# A lower bound from separate bonds, with squares for the couplings between them: one C–N σ bond and one N–H σ bond of N-methylacetamide

N-methylacetamide (C₃H₇NO, SMILES CNC(C)=O, with its heavy atoms numbered from the left). Bond lengths in Å: C1–N 1.44; N–H9 1.01. We keep 4 electrons in 4 atom-centred combinations of RHF/6-31G orbitals, and freeze the other 36. They are 1 = sp(C1→N), 2 = sp(N→C1), 3 = sp(N→H9), 4 = s(H9). Only the Coulomb integrals (pp|qq) and the larger exchange integrals (pq|pq) are kept, and the mean field of the others is included in h.

H = Σ h_pq E_pq + ½ Σ (pq|rs) (E_pq E_rs − δ_qr E_ps), where E_pq = a†_p↑ a_q↑ + a†_p↓ a_q↓. It is defined by these rounded integrals, in units of 5 millihartree, with h_pq = h_qp and (pq|rs) = (qp|rs) = (rs|pq). Any others are zero.
h11 = −319, h22 = −487, h33 = −492, h44 = −320, h12 = −93, h13 = −11, h14 = −17, h23 = −24, h24 = −8, h34 = −89
(11|11) = 152, (11|22) = 103, (11|33) = 77, (11|44) = 53, (22|22) = 190, (22|33) = 149, (22|44) = 79, (33|33) = 191, (33|44) = 106, (44|44) = 160
(23|23) = 14

Proved bounds are rounded outwards, the gaps between them come from the printed numbers, and a number after “at most” is rounded up. Means, estimates and other approximate numbers below are rounded one at a time, so a list of them can miss its exact total in the last digit, and one that shows as zero may just be small. The bounds and gains that are used to compare choices come from unrounded coefficients, so a proof with rounded ones can differ from them. Choices that are combined are tuned again together, so their gains do not simply add.

The aim is to bound the lowest energy E of 4 electrons from below, while solving nothing larger than two orbitals. Write E12 for E_pq with p = 1 and q = 2, n1 = E11, T12 = E12 + E21, d1 = n1 (n1 − 1)/2 for double occupation, and |X|² = X†X.

An exchange integral K = (pq|pq) contributes −½ K n_p n_q − 2K S_p·S_q + K P_pq to H, where S_p is the spin in orbital p and P_pq = (E_pq² + E_qp²)/2 moves a pair. Between fragments, count its first term as part of the Coulomb repulsion.

## Choosing the fragments

Keep together pairs of orbitals that form bonds in the Hartree–Fock state, and give each fragment the number of electrons that it has there, rounded:
A: orbitals 1 and 2, joined by h12 = −93, with two electrons
B: orbitals 3 and 4, joined by h34 = −89, with two electrons
Solving each bond in the mean field of the rest gives occupations near m = (0.8, 1.2, 1.2, 0.8). The potential that these put on each orbital from the other fragments is (134.8, 233.6, 232, 137.2). Measure each fragment's excess of electrons Q, and each bond's dipole D, from them:
QA = n1 + n2 − 2, QB = n3 + n4 − 2
DA = (n1 − n2)/2 + 0.2, DB = (n3 − n4)/2 − 0.2

Then, with the mean field's double counting as the constant,
H = −388.16 + HA + HB + W − 11 T13 − 17 T14 − 24 T23 − 8 T24 − 28 S2·S3 + 14 P23
HA = −184.2 n1 − 253.4 n2 + 152 d1 + 190 d2 + 103 n1 n2 − 93 T12
HB = −260 n3 − 182.8 n4 + 191 d3 + 160 d4 + 106 n3 n4 − 89 T34
W = 87.75 QA QB + 43.5 QA DB − 45.5 QB DA − 39 DA DB

## A trial state

Each bond's lowest singlet comes from a 3 × 3 matrix. With the electrons created in the order of their orbitals, up before down, the fragments' states are close to
φA = 32|20⟩ + 48|↑↓⟩ − 48|↓↑⟩ + 50|02⟩, with ⟨HA⟩ ≈ −494.30 and ⟨DA²⟩ ≈ 0.40
φB = 50|20⟩ + 45|↑↓⟩ − 45|↓↑⟩ + 28|02⟩, with ⟨HB⟩ ≈ −490.50 and ⟨DB²⟩ ≈ 0.39
From the unrounded means, their product Φ has an energy of about −1372.98. Mixing in a little of what the couplings do to it, in amounts that are tuned numerically with the whole of H, gives
ψ = (1 + 0.08 DA DB + 0.02 E13 + 0.02 E14 + 0.03 E23 + 0.02 E24 + 0.02 E31 + 0.04 E32 + 0.02 E41 + 0.01 E42) Φ
and summing exactly over its determinants shows that E ≤ −1373.62.

## A first bound

Each T lies between −2 and 2, so the hops between fragments contribute at least −120. Each P_pq − 2 S_p·S_q is at least −1, as its two parts act on different occupations, so the exchange contributes at least −14. W has only cross terms, and since 2xy ≥ −x² − y², it becomes a sum of squares once enough of each Q² and D² is added. What is added is subtracted from that fragment's Hamiltonian. The amounts are tuned numerically. A Q² costs nothing so long as the fragment still prefers its own number of electrons, but a D² costs its mean value, so the tuning keeps those small.

Completing squares exactly, with the last Q eliminated, confirms that
W + 109.6 QA² + 109.9 QB² + 26.9 DA² + 27.2 DB² ≥ 0.
Subtract from each fragment's Hamiltonian all the terms that were added for it to complete squares, and also μQ, with μ = −29, which changes nothing as the Q add up to zero. Its lowest levels with each number of electrons, rounded down, are then these.

| fragment | 0 | 1 | 2 | 3 | 4 |
| --- | --- | --- | --- | --- | --- |
| A | −497.48 | −462.69 | −505.58 | −461.37 | −502.68 |
| B | −498.69 | −463.17 | −501.63 | −456.23 | −493.29 |

Adding the lowest of each gives E ≥ −388.16 − 120 − 14 − 505.58 − 501.63 = −1529.37.

The lower bound is at most 155.75 below the upper bound. Evaluating each nonnegative part in ψ shows where that slack lies.

| part | slack |
| --- | --- |
| the bound on the hops | 119.82 |
| the bound on the exchange | 14.00 |
| the quadratic form | 20.56 |
| fragment A, above its lowest level | 0.73 |
| fragment B, above its lowest level | 0.64 |

## What to improve

The couplings lower the energy from Φ to ψ by only about 0.64, as they act at second order, while this bound pays for them at first order. The cure is to use squares whose large part gives zero on Φ.

For the hops, it may help to use each bond's bonding and antibonding orbitals, which are nearly full and nearly empty unless the bond is stretched. Name them after the bond, with a star for antibonding. Before normalizing, simple ones are
A = (3, 4) and A* = (4, −3) on orbitals 1 and 2, with ⟨nA*⟩ ≈ 0.02 in φA
B = (4, 3) and B* = (3, −4) on orbitals 3 and 4, with ⟨nB*⟩ ≈ 0.02 in φB
Between the normalized orbitals, the hops are
−30.6 T(A, B) − 2.2 T(A, B*) − 0.8 T(A*, B) + 10.4 T(A*, B*)

With the best coefficients, better squares would gain this much (computed, not proved).

| better squares for | gain |
| --- | --- |
| the hops as they stand | 47.07 |
| the hops in terms of bonding and antibonding orbitals | 116.73 |
| the exchange | 10.83 |
| the dipoles | 20.85 |

Combined with the exchange and the dipoles, the two ways of treating the hops would gain about 88.90 and 150.12 in all, when tuned together. Treat the hops in terms of bonding and antibonding orbitals, the exchange and the dipoles.

Besides rounding, two things can make a proof fall short: its tuning leaves safety margins, and it doesn't split a coupling between two fragments if either unrounded part would be under a fifth of it.

## Squares for the hops that Pauli's principle blocks

A hop τ T between two nearly full orbitals p and q can hardly act. Summing over spin, |α a_p† − τ a_q†|²/α = τ T_pq + α (2 − n_p) + (τ²/α)(2 − n_q), in which both new terms nearly vanish on Φ. Between two nearly empty orbitals, use |α a_p + τ a_q|²/α in the same way. With α tuned, and rounding up,
−30.6 T(A, B) + 28.29(2 − nA) + 33.1(2 − nB) ≥ 0
10.4 T(A*, B*) + 9.58 nA* + 11.3 nB* ≥ 0

## Squares for the charge transfer

Let [Q > 0] and [Q < 0] project on too many and too few electrons in the fragment of orbital p. Removing an electron from p either starts from Q > 0 or ends at Q < 0, so, summing over spin,
|α a_p [Q > 0] + τ a_q|²/α + |α′ a_p† [Q < 0] − τ a_q†|²/α′ = τ T_pq + α n_p [Q > 0] + (τ²/α) n_q + α′ (2 − n_p) [Q < 0] + (τ²/α′)(2 − n_q).
The terms with α and α′ act only on ionized fragments, whose levels have room to come down. A hop's coefficient can be split into a part τ for each of its ends, to use the room in both fragments. With tuned values, and rounding up,
−2.2 T(A, B*) + 46 nB* [QB > 0] + 0.11 nA + 7(2 − nB*) [QB < 0] + 0.7(2 − nA) ≥ 0
−0.8 T(A*, B) + 16 nA* [QA > 0] + 0.04 nB + 2.7(2 − nA*) [QA < 0] + 0.24(2 − nB) ≥ 0

## Squares for the exchange

The spin S_p of one orbital in a bond turns the bond's singlet into its triplet. So does the anti-Hermitian spin current S_pq − S_qp, where S_pq = ½ a_p† σ a_q with σ the Pauli matrices. A combination Y of the two annihilates the singlet if, apart from its sign, the current's coefficient is the covalent amplitude divided by the sum of the ionic ones. Rounding that gives
Y2 = S2 + 0.59(S12 − S21)
Y3 = S3 − 0.58(S34 − S43)

For a spin S_r in another fragment, summing over components, |α Y_p + ½ τ S_r|²/α = τ S_p·S_r + α |Y_p|² + (τ²/4α) S_r², and α can grow until an excited level of p's fragment comes down to its ground state. With tuned values, and rounding up,
−18 S2·S3 + 64|Y2|² + 1.27 S3² ≥ 0
−10 S2·S3 + 35|Y3|² + 0.72 S2² ≥ 0

Removing a pair from orbital p, with b_p = a_p↓ a_p↑, either starts from Q > 0 in its fragment or ends at Q < −1. With brackets for the projectors on these, and e_p = 1 − n_p + d_p for an empty orbital, the squares |α b_p [Q > 0] + τ b_q|²/α + |α′ b_p† [Q < −1] + τ b_q†|²/α′ give, after rounding up,
9 P23 + 82 d2 [QA > 0] + 0.99 d3 + 69 e2 [QA < −1] + 1.18 e3 ≥ 0
5 P23 + 41 d3 [QB > 0] + 0.61 d2 + 50 e3 [QB < −1] + 0.5 e2 ≥ 0

## Squares for the dispersion

Give half of each product of two dipoles to each of its bonds. The terms of W with a dipole are then Σ D V, where the fields are
VA = −45.5 QB − 19.5 DB
VB = 43.5 QA − 19.5 DA
D doesn't vanish on a bond's state φ, but the anti-Hermitian current E_pq − E_qp excites φ in nearly the same way. So R = D + y (E_pq − E_qp) nearly annihilates it, when y minimizes the length of Rφ:
RA = DA − 0.41(E12 − E21), with ⟨|RA|²⟩ ≈ 0.001 in φA
RB = DB − 0.41(E34 − E43), with ⟨|RB|²⟩ ≈ 0.003 in φB
The current drops out of the cross term of the square w |R + V/2w|² = w |R|² + D V + V²/4w, because it commutes with V. That replaces D V by −V²/4w, a polarization energy, and subtracts w |R|² from the bond's Hamiltonian. So w can grow until that brings one of the bond's other levels down to φ. Tuning all the coefficients together gives w = 65.2 for A and w = 64.4 for B. What is left of W is its terms with two Q, which we call W′.

## The improved bound

Completing squares exactly, with the last Q eliminated, confirms that
W′ − VA²/260.8 − VB²/257.6 + 70.9 QA² + 70.2 QB² + 2.1 DA² + 2.1 DB² ≥ 0.
Subtract from each fragment's Hamiltonian all the terms that were added for it to complete squares, and also μQ, with μ = −37, which changes nothing as the Q add up to zero. Its lowest levels with each number of electrons, rounded down, are then these.

| fragment | 0 | 1 | 2 | 3 | 4 |
| --- | --- | --- | --- | --- | --- |
| A | −493.18 | −496.00 | −497.26 | −495.61 | −467.49 |
| B | −489.32 | −492.10 | −493.82 | −492.07 | −476.73 |

Adding the lowest of each gives E ≥ −388.16 − 497.26 − 493.82 = −1379.24.

The lower bound is at most 5.62 below the upper bound. Evaluating each nonnegative part in ψ shows where that slack lies.

| part | slack |
| --- | --- |
| the squares for T(A, B) | 1.04 |
| the squares for T(A, B*) | 0.15 |
| the squares for T(A*, B) | 0.09 |
| the squares for T(A*, B*) | 0.42 |
| the squares for S2·S3 | 0.85 |
| the squares for P23 | 0.73 |
| the square with RA | 0.28 |
| the square with RB | 0.38 |
| the quadratic form | 0.51 |
| fragment A, above its lowest level | 0.56 |
| fragment B, above its lowest level | 0.62 |
| rounding of the total and of the rows above | −0.01 |

## Result

So −1379.24 ≤ E ≤ −1373.62 is proved for this Hamiltonian. The window is 5.62 wide (about 28 millihartree). Diagonalizing in floating point gives E ≈ −1373.82, which isn't part of the proof.

# The same method for one C–N σ bond and one N–H σ bond of N-methylacetamide with its N–H9 bond stretched to 1.45 Å

N-methylacetamide (C₃H₇NO, SMILES CNC(C)=O, with its heavy atoms numbered from the left), with its N–H9 bond stretched from 1.01 to 1.45 Å. Bond lengths in Å: C1–N 1.44. We keep 4 electrons in 4 atom-centred combinations of RHF/6-31G orbitals, and freeze the other 36. They are 1 = sp(C1→N), 2 = sp(N→C1), 3 = sp(N→H9), 4 = s(H9). Only the Coulomb integrals (pp|qq) and the larger exchange integrals (pq|pq) are kept, and the mean field of the others is included in h.

H = Σ h_pq E_pq + ½ Σ (pq|rs) (E_pq E_rs − δ_qr E_ps), where E_pq = a†_p↑ a_q↑ + a†_p↓ a_q↓. It is defined by these rounded integrals, in units of 5 millihartree, with h_pq = h_qp and (pq|rs) = (qp|rs) = (rs|pq). Any others are zero.
h11 = −312, h22 = −469, h33 = −446, h44 = −293, h12 = −94, h13 = −5, h14 = −10, h23 = −25, h24 = −5, h34 = −45
(11|11) = 152, (11|22) = 104, (11|33) = 75, (11|44) = 46, (22|22) = 193, (22|33) = 141, (22|44) = 64, (33|33) = 168, (33|44) = 83, (44|44) = 142
(23|23) = 13

The aim is to bound the lowest energy E of 4 electrons from below, while solving nothing larger than two orbitals.

## Choosing the fragments

Keep together pairs of orbitals that form bonds in the Hartree–Fock state, and give each fragment the number of electrons that it has there, rounded:
A: orbitals 1 and 2, joined by h12 = −94, with two electrons
B: orbitals 3 and 4, joined by h34 = −45, with two electrons
Solving each bond in the mean field of the rest gives occupations near m = (0.8, 1.2, 1.2, 0.8). The potential that these put on each orbital from the other fragments is (126.8, 212.6, 221.4, 113.6). Measure each fragment's excess of electrons Q, and each bond's dipole D, from them:
QA = n1 + n2 − 2, QB = n3 + n4 − 2
DA = (n1 − n2)/2 + 0.2, DB = (n3 − n4)/2 − 0.2

Then, with the mean field's double counting as the constant,
H = −356.56 + HA + HB + W − 5 T13 − 10 T14 − 25 T23 − 5 T24 − 26 S2·S3 + 13 P23
HA = −185.2 n1 − 256.4 n2 + 152 d1 + 193 d2 + 104 n1 n2 − 94 T12
HB = −224.6 n3 − 179.4 n4 + 168 d3 + 142 d4 + 83 n3 n4 − 45 T34
W = 79.875 QA QB + 49.75 QA DB − 38.75 QB DA − 41.5 DA DB

## A trial state

Each bond's lowest singlet comes from a 3 × 3 matrix. With the electrons created in the order of their orbitals, up before down, the fragments' states are close to
φA = 31|20⟩ + 47|↑↓⟩ − 47|↓↑⟩ + 50|02⟩, with ⟨HA⟩ ≈ −499.09 and ⟨DA²⟩ ≈ 0.40
φB = 44|20⟩ + 50|↑↓⟩ − 50|↓↑⟩ + 27|02⟩, with ⟨HB⟩ ≈ −384.40 and ⟨DB²⟩ ≈ 0.32
From the unrounded means, their product Φ has an energy of about −1240.05. Mixing in a little of what the couplings do to it, in amounts that are tuned numerically with the whole of H, gives
ψ = (1 + 0.11 DA DB + 0.02 E14 + 0.05 E23 + 0.02 E24 + 0.06 E31 + 0.08 E32 + 0.02 E41 + 0.02 E42) Φ
and summing exactly over its determinants shows that E ≤ −1241.81.

## A first bound

Each T lies between −2 and 2, so the hops between fragments contribute at least −90. Each P_pq − 2 S_p·S_q is at least −1, as its two parts act on different occupations, so the exchange contributes at least −13.

Completing squares exactly, with the last Q eliminated, confirms that
W + 108.7 QA² + 74.4 QB² + 27.8 DA² + 32.8 DB² ≥ 0.
Subtract from each fragment's Hamiltonian all the terms that were added for it to complete squares, and also μQ, with μ = −36, which changes nothing as the Q add up to zero. Its lowest levels with each number of electrons, rounded down, are then these.

| fragment | 0 | 1 | 2 | 3 | 4 |
| --- | --- | --- | --- | --- | --- |
| A | −507.92 | −472.25 | −510.79 | −457.15 | −486.12 |
| B | −370.92 | −369.69 | −396.11 | −378.02 | −392.92 |

Adding the lowest of each gives E ≥ −356.56 − 90 − 13 − 510.79 − 396.11 = −1366.46.

The lower bound is at most 124.65 below the upper bound.

| part | slack |
| --- | --- |
| the bound on the hops | 88.03 |
| the bound on the exchange | 13.03 |
| the quadratic form | 21.07 |
| fragment A, above its lowest level | 1.12 |
| fragment B, above its lowest level | 1.39 |
| rounding of the total and of the rows above | 0.01 |

## What to improve

The couplings lower the energy from Φ to ψ by only about 1.76, as they act at second order, while this bound pays for them at first order.

For the hops, it may help to use each bond's bonding and antibonding orbitals, which are nearly full and nearly empty unless the bond is stretched. Before normalizing, simple ones are
A = (3, 4) and A* = (4, −3) on orbitals 1 and 2, with ⟨nA*⟩ ≈ 0.02 in φA
B = (4, 3) and B* = (3, −4) on orbitals 3 and 4, with ⟨nB*⟩ ≈ 0.07 in φB
Between the normalized orbitals, the hops are
−24.4 T(A, B) − 5.8 T(A, B*) + 5.8 T(A*, B) + 10.6 T(A*, B*)

With the best coefficients, better squares would gain this much (computed, not proved).

| better squares for | gain |
| --- | --- |
| the hops as they stand | 33.22 |
| the hops in terms of bonding and antibonding orbitals | 80.31 |
| the exchange | 9.99 |
| the dipoles | 21.39 |

Combined with the exchange and the dipoles, the two ways of treating the hops would gain about 72.52 and 111.31 in all, when tuned together. Treat the hops in terms of bonding and antibonding orbitals, the exchange and the dipoles.

## Squares for the hops that Pauli's principle blocks

With α tuned, and rounding up,
−24.4 T(A, B) + 33.6(2 − nA) + 17.72(2 − nB) ≥ 0
10.6 T(A*, B*) + 16.8 nA* + 6.69 nB* ≥ 0

## Squares for the charge transfer

With tuned values, and rounding up,
−2.64 T(A, B*) + 6.2 nA [QA > 0] + 1.13 nB* + 15(2 − nA) [QA < 0] + 0.47(2 − nB*) ≥ 0
−3.16 T(A, B*) + 17 nB* [QB > 0] + 0.59 nA + 4.9(2 − nB*) [QB < 0] + 2.04(2 − nA) ≥ 0
1.8 T(A*, B) + 15 nA* [QA > 0] + 0.22 nB + 3.1(2 − nA*) [QA < 0] + 1.05(2 − nB) ≥ 0
4 T(A*, B) + 4.3 nB [QB > 0] + 3.73 nA* + 31(2 − nB) [QB < 0] + 0.52(2 − nA*) ≥ 0

## Squares for the exchange

The spin S_p of one orbital in a bond turns the bond's singlet into its triplet. So does the anti-Hermitian spin current S_pq − S_qp, where S_pq = ½ a_p† σ a_q with σ the Pauli matrices. A combination Y of the two annihilates the singlet if, apart from its sign, the current's coefficient is the covalent amplitude divided by the sum of the ionic ones. Rounding that gives
Y2 = S2 + 0.58(S12 − S21)

With tuned values, and rounding up,
−26 S2·S3 + 46.1|Y2|² + 3.67 S3² ≥ 0

Removing a pair from orbital p, with b_p = a_p↓ a_p↑, either starts from Q > 0 in its fragment or ends at Q < −1. With brackets for the projectors on these, and e_p = 1 − n_p + d_p for an empty orbital, the squares |α b_p [Q > 0] + τ b_q|²/α + |α′ b_p† [Q < −1] + τ b_q†|²/α′ give
13 P23 + 46 d2 [QA > 0] + 3.68 d3 + 55.7 e2 [QA < −1] + 3.04 e3 ≥ 0

## Squares for the dispersion

The terms of W with a dipole are then Σ D V, where the fields are
VA = −38.75 QB − 20.75 DB
VB = 49.75 QA − 20.75 DA
D doesn't vanish on a bond's state φ, but the anti-Hermitian current E_pq − E_qp excites φ in nearly the same way. So R = D + y (E_pq − E_qp) nearly annihilates it, when y minimizes the length of Rφ:
RA = DA − 0.41(E12 − E21), with ⟨|RA|²⟩ ≈ 0.001 in φA
RB = DB − 0.35(E34 − E43), with ⟨|RB|²⟩ ≈ 0.005 in φB
Tuning all the coefficients together gives w = 62.2 for A and w = 50.6 for B.

## The improved bound

Completing squares exactly, with the last Q eliminated, confirms that
W′ − VA²/248.8 − VB²/202.4 + 69.2 QA² + 45.6 QB² + 4.6 DA² + 3.6 DB² ≥ 0.
Subtract from each fragment's Hamiltonian all the terms that were added for it to complete squares, and also μQ, with μ = −28, which changes nothing as the Q add up to zero. Its lowest levels with each number of electrons, rounded down, are then these.

| fragment | 0 | 1 | 2 | 3 | 4 |
| --- | --- | --- | --- | --- | --- |
| A | −499.70 | −502.98 | −505.31 | −504.27 | −476.32 |
| B | −353.89 | −392.07 | −393.47 | −392.09 | −356.93 |

Adding the lowest of each gives E ≥ −356.56 − 505.31 − 393.47 = −1255.34.

The lower bound is at most 13.53 below the upper bound.

| part | slack |
| --- | --- |
| the squares for T(A, B) | 1.37 |
| the squares for T(A, B*) | 1.40 |
| the squares for T(A*, B) | 1.20 |
| the squares for T(A*, B*) | 0.93 |
| the squares for S2·S3 | 1.85 |
| the squares for P23 | 1.29 |
| the square with RA | 0.23 |
| the square with RB | 0.66 |
| the quadratic form | 1.67 |
| fragment A, above its lowest level | 1.31 |
| fragment B, above its lowest level | 1.61 |
| rounding of the total and of the rows above | 0.01 |

## Result

So −1255.34 ≤ E ≤ −1241.81 is proved for this Hamiltonian. The window is 13.53 wide (about 68 millihartree). Diagonalizing in floating point gives E ≈ −1242.07, which isn't part of the proof.

# The same method for one C–N σ bond and one N–H σ bond of N-methylacetamide with its N–H9 bond stretched to 2.10 Å

N-methylacetamide (C₃H₇NO, SMILES CNC(C)=O, with its heavy atoms numbered from the left), with its N–H9 bond stretched from 1.01 to 2.10 Å. Bond lengths in Å: C1–N 1.44. We keep 4 electrons in 4 atom-centred combinations of RHF/6-31G orbitals, and freeze the other 36. They are 1 = sp(C1→N), 2 = sp(N→C1), 3 = sp(N→H9), 4 = s(H9). Only the Coulomb integrals (pp|qq) and the larger exchange integrals (pq|pq) are kept, and the mean field of the others is included in h.

H = Σ h_pq E_pq + ½ Σ (pq|rs) (E_pq E_rs − δ_qr E_ps), where E_pq = a†_p↑ a_q↑ + a†_p↓ a_q↓. It is defined by these rounded integrals, in units of 5 millihartree, with h_pq = h_qp and (pq|rs) = (qp|rs) = (rs|pq). Any others are zero.
h11 = −304, h22 = −455, h33 = −399, h44 = −250, h12 = −95, h13 = 10, h14 = −4, h23 = −21, h24 = −2, h34 = −20
(11|11) = 151, (11|22) = 103, (11|33) = 74, (11|44) = 39, (22|22) = 193, (22|33) = 136, (22|44) = 50, (33|33) = 148, (33|44) = 60, (44|44) = 125
(23|23) = 14

The aim is to bound the lowest energy E of 4 electrons from below, while solving nothing larger than two orbitals.

## Choosing the fragments

Keep together pairs of orbitals that form bonds in the Hartree–Fock state, and give each fragment the number of electrons that it has there, rounded:
A: orbitals 1 and 2, joined by h12 = −95, with two electrons
B: orbitals 3 and 4, joined by h34 = −20, with two electrons
Solving each bond in the mean field of the rest gives occupations near m = (0.8, 1.2, 1, 1). The potential that these put on each orbital from the other fragments is (113, 179, 214, 91.2). Measure each fragment's excess of electrons Q, and each bond's dipole D, from them:
QA = n1 + n2 − 2, QB = n3 + n4 − 2
DA = (n1 − n2)/2 + 0.2, DB = (n3 − n4)/2

Then, with the mean field's double counting as the constant,
H = −305.2 + HA + HB + W + 10 T13 − 4 T14 − 21 T23 − 2 T24 − 28 S2·S3 + 14 P23
HA = −191 n1 − 276 n2 + 151 d1 + 193 d2 + 103 n1 n2 − 95 T12
HB = −185 n3 − 158.8 n4 + 148 d3 + 125 d4 + 60 n3 n4 − 20 T34
W = 73 QA QB + 57 QA DB − 33 QB DA − 44 DA DB

## A trial state

Each bond's lowest singlet comes from a 3 × 3 matrix. With the electrons created in the order of their orbitals, up before down, the fragments' states are close to
φA = 29|20⟩ + 45|↑↓⟩ − 45|↓↑⟩ + 50|02⟩, with ⟨HA⟩ ≈ −529.95 and ⟨DA²⟩ ≈ 0.40
φB = 25|20⟩ + 50|↑↓⟩ − 50|↓↑⟩ + 19|02⟩, with ⟨HB⟩ ≈ −301.25 and ⟨DB²⟩ ≈ 0.16
From the unrounded means, their product Φ has an energy of about −1136.35. Mixing in a little of what the couplings do to it, in amounts that are tuned numerically with the whole of H, gives
ψ = (1 + 0.12 DA DB − 0.07 E13 + 0.11 E23 + 0.03 E31 + 0.05 E32) Φ
and summing exactly over its determinants shows that E ≤ −1139.71.

## A first bound

Each T lies between −2 and 2, so the hops between fragments contribute at least −74. Each P_pq − 2 S_p·S_q is at least −1, as its two parts act on different occupations, so the exchange contributes at least −14.

Completing squares exactly, with the last Q eliminated, confirms that
W + 111.7 QA² + 54.9 QB² + 26.3 DA² + 40 DB² ≥ 0.
Subtract from each fragment's Hamiltonian all the terms that were added for it to complete squares, and also μQ, with μ = −44, which changes nothing as the Q add up to zero. Its lowest levels with each number of electrons, rounded down, are then these.

| fragment | 0 | 1 | 2 | 3 | 4 |
| --- | --- | --- | --- | --- | --- |
| A | −535.86 | −498.87 | −540.83 | −494.21 | −537.86 |
| B | −307.60 | −304.71 | −310.55 | −300.17 | −306.20 |

Adding the lowest of each gives E ≥ −305.2 − 74 − 14 − 540.83 − 310.55 = −1244.58.

The lower bound is at most 104.87 below the upper bound.

| part | slack |
| --- | --- |
| the bound on the hops | 68.30 |
| the bound on the exchange | 14.11 |
| the quadratic form | 17.99 |
| fragment A, above its lowest level | 1.36 |
| fragment B, above its lowest level | 3.11 |

## What to improve

The couplings lower the energy from Φ to ψ by only about 3.36, as they act at second order, while this bound pays for them at first order.

For the hops, it may help to use each bond's bonding and antibonding orbitals, which are nearly full and nearly empty unless the bond is stretched. Before normalizing, simple ones are
A = (3, 4) and A* = (4, −3) on orbitals 1 and 2, with ⟨nA*⟩ ≈ 0.01 in φA
B = (1, 1) and B* = (1, −1) on orbitals 3 and 4, with ⟨nB*⟩ ≈ 0.26 in φB
Between the normalized orbitals, the hops are
−(74/√50) T(A, B) − (34/√50) T(A, B*) + (93/√50) T(A*, B) + (113/√50) T(A*, B*)

With the best coefficients, better squares would gain this much (computed, not proved).

| better squares for | gain |
| --- | --- |
| the hops as they stand | 26.23 |
| the hops in terms of bonding and antibonding orbitals | 55.30 |
| the exchange | 10.35 |
| the dipoles | 17.42 |

Combined with the exchange and the dipoles, the two ways of treating the hops would gain about 56.56 and 78.41 in all, when tuned together. Treat the hops in terms of bonding and antibonding orbitals, the exchange and the dipoles.

## Squares for the hops that Pauli's principle blocks

With α tuned, and rounding up,
−(74/√50) T(A, B) + 22.8(2 − nA) + 4.81(2 − nB) ≥ 0
(113/√50) T(A*, B*) + 31 nA* + 8.24 nB* ≥ 0

Bond B doesn't fit that premise well: 2 − nB and nB* both have a mean of about 0.26 in Φ, so its terms don't nearly vanish, and its squares, though still valid, can leave more slack.

## Squares for the charge transfer

With tuned values, and rounding up,
−(34/√50) T(A, B*) + 13 nB* [QB > 0] + 1.78 nA + 4(2 − nB*) [QB < 0] + 5.79(2 − nA) ≥ 0
(62/√50) T(A*, B) + 24.3 nA* [QA > 0] + 3.17 nB + 17.2(2 − nA*) [QA < 0] + 4.47(2 − nB) ≥ 0
(31/√50) T(A*, B) + 4.91 nB [QB > 0] + 3.92 nA* + 11(2 − nB) [QB < 0] + 1.75(2 − nA*) ≥ 0

## Squares for the exchange

The spin S_p of one orbital in a bond turns the bond's singlet into its triplet. So does the anti-Hermitian spin current S_pq − S_qp, where S_pq = ½ a_p† σ a_q with σ the Pauli matrices. A combination Y of the two annihilates the singlet if, apart from its sign, the current's coefficient is the covalent amplitude divided by the sum of the ionic ones. Rounding that gives
Y2 = S2 + 0.57(S12 − S21)

With tuned values, and rounding up,
−28 S2·S3 + 33.3|Y2|² + 5.89 S3² ≥ 0

Removing a pair from orbital p, with b_p = a_p↓ a_p↑, either starts from Q > 0 in its fragment or ends at Q < −1. With brackets for the projectors on these, and e_p = 1 − n_p + d_p for an empty orbital, the squares |α b_p [Q > 0] + τ b_q|²/α + |α′ b_p† [Q < −1] + τ b_q†|²/α′ give
14 P23 + 25.8 d2 [QA > 0] + 7.6 d3 + 59 e2 [QA < −1] + 3.33 e3 ≥ 0

## Squares for the dispersion

The terms of W with a dipole are then Σ D V, where the fields are
VA = −33 QB − 22 DB
VB = 57 QA − 22 DA
D doesn't vanish on a bond's state φ, but the anti-Hermitian current E_pq − E_qp excites φ in nearly the same way. So R = D + y (E_pq − E_qp) nearly annihilates it, when y minimizes the length of Rφ:
RA = DA − 0.42(E12 − E21), with ⟨|RA|²⟩ ≈ 0.002 in φA
RB = DB − 0.22(E34 − E43), with ⟨|RB|²⟩ ≈ 0.004 in φB
Tuning all the coefficients together gives w = 69.3 for A and w = 51.2 for B.

## The improved bound

Completing squares exactly, with the last Q eliminated, confirms that
W′ − VA²/277.2 − VB²/204.8 + 73.9 QA² + 26.8 QB² + 8.6 DA² + 5.8 DB² ≥ 0.
Subtract from each fragment's Hamiltonian all the terms that were added for it to complete squares, and also μQ, with μ = −43, which changes nothing as the Q add up to zero. Its lowest levels with each number of electrons, rounded down, are then these.

| fragment | 0 | 1 | 2 | 3 | 4 |
| --- | --- | --- | --- | --- | --- |
| A | −538.80 | −541.15 | −542.08 | −540.86 | −538.52 |
| B | −245.09 | −318.21 | −319.51 | −318.41 | −262.04 |

Adding the lowest of each gives E ≥ −305.2 − 542.08 − 319.51 = −1166.79.

The lower bound is at most 27.08 below the upper bound.

| part | slack |
| --- | --- |
| the squares for T(A, B) | 1.47 |
| the squares for T(A, B*) | 3.12 |
| the squares for T(A*, B) | 6.97 |
| the squares for T(A*, B*) | 2.37 |
| the squares for S2·S3 | 3.75 |
| the squares for P23 | 1.38 |
| the square with RA | 0.33 |
| the square with RB | 0.94 |
| the quadratic form | 3.30 |
| fragment A, above its lowest level | 0.79 |
| fragment B, above its lowest level | 2.67 |
| rounding of the total and of the rows above | −0.01 |

## Result

So −1166.79 ≤ E ≤ −1139.71 is proved for this Hamiltonian. The window is 27.08 wide (about 135 millihartree). Diagonalizing in floating point gives E ≈ −1139.98, which isn't part of the proof.